An organic radical with 6 nuclei, in a field

An electron spin 1/2 has H = 30 Sᶻ + Σ A S·I (model values, MHz) with 4 × ¹H (I = 1/2, A = 6) and 2 × ¹⁴N (I = 1, A = 2). Bound the lowest energy E at M = Sᶻ + Σ Iᶻ = −1/2 and 5/2.

Bounds are rounded outwards (lower ones down, upper ones up), and the pieces' minima and the coefficients in Hψ/ψ are rounded down. Gains and percentages come from the printed bounds.

A star of bonds has no sign problem, so by Perron–Frobenius each group's total spin K is maximal in the lowest state, K = (2, 2). Give each a piece A S·K + βSᶻ − μm, with m = Sᶻ + Kᶻ. These sum to H − μM if Σβ = 30 + μ, and then E ≥ μM + the sum of their minima. Their lower Breit–Rabi levels are −A/4 − μm − ½√(A²(K+½)² + 2Aβm + β²), or AK/2 ± β/2 − μm in the stretched states m = ±(K+½). With μ = 0, β = (22, 8) gives E ≥ −18.121 − 6.353 = −24.474 at every M.

Barta's bound is E ≥ min Hψ/ψ for any ψ > 0, with the off-diagonal elements made negative. View a group as 2K qubits with n up, and take ψ = Π zⁿ. To the diagonal energy, flip-flops add −Σ|A|z(2K − n)/2 with the electron up, and −Σ|A|n/(2z) with it down.

M = −1/2. The basis state Sᶻ = −1/2, Kᶻ = (2, −2) gives E ≤ −(30 + 6×2 − 2×2)/2 = −19. With μ = −2 the minima are:
  A = 6, β = 22, at m = 3/2: −1.5 + 3 − ½√(15² + 396 + 22²) ≥ −15.121
  A = 2, β = 6, at m = −5/2 (stretched): 2 − 3 − 5 ≥ −6.000
So E ≥ −15.121 − 6.000 + 1 = −20.121. With z = (2.75, 0.324), Hψ/ψ is at least:
  electron up, Σn = 3: −27.296 + 11.25n₁ + 1.324n₂, least at (0, 3): −23.324
  electron down, Σn = 4: −7 − 4.091n₁ − 4.087n₂, least at (4, 0): −23.364
So E ≥ −23.364 by Barta. Diagonalizing 9 states certifies [−20.08282, −20.08281], with ⟨Kᶻ⟩ ≈ (1.90, −1.93).

M = 5/2. The basis state Sᶻ = −1/2, Kᶻ = (2, 1) gives E ≤ −(30 + 6×2 + 2×1)/2 = −22. With μ = −0.8 the minima are:
  A = 6, β = 19.2, at m = 3/2: −1.5 + 1.2 − ½√(15² + 345.6 + 19.2²) ≥ −15.624
  A = 2, β = 10, at m = 1/2: −0.5 + 0.4 − ½√(5² + 20 + 10²) ≥ −6.121
So E ≥ −15.624 − 6.121 − 2 = −23.745. With z = (6.8, 22), Hψ/ψ is at least:
  electron up, Σn = 6: −162.6 + 23.4n₁ + 23n₂, least at (2, 4): −23.8
  electron down, Σn = 7: −7 − 3.442n₁ − 1.046n₂, least at (4, 3): −23.906
So E ≥ −23.906 by Barta. Diagonalizing 5 states certifies [−23.04342, −23.04341], with ⟨Kᶻ⟩ ≈ (1.95, 1.03).

Each bound's distance from the upper end of E's enclosure, relative to that end's gain below the basis state. The last two bounds optimize a log ψ that is quadratic in the n's:
M | gain | pieces | Barta | quadratic, lower | quadratic, upper
−1/2 | 1.08281 | 3.5% | 303% | −20.0841 (0.12%) | −20.08256 (0.023%)
5/2 | 1.04341 | 67% | 83% | −23.04342 (<0.01%) | −23.04341 (<0.01%)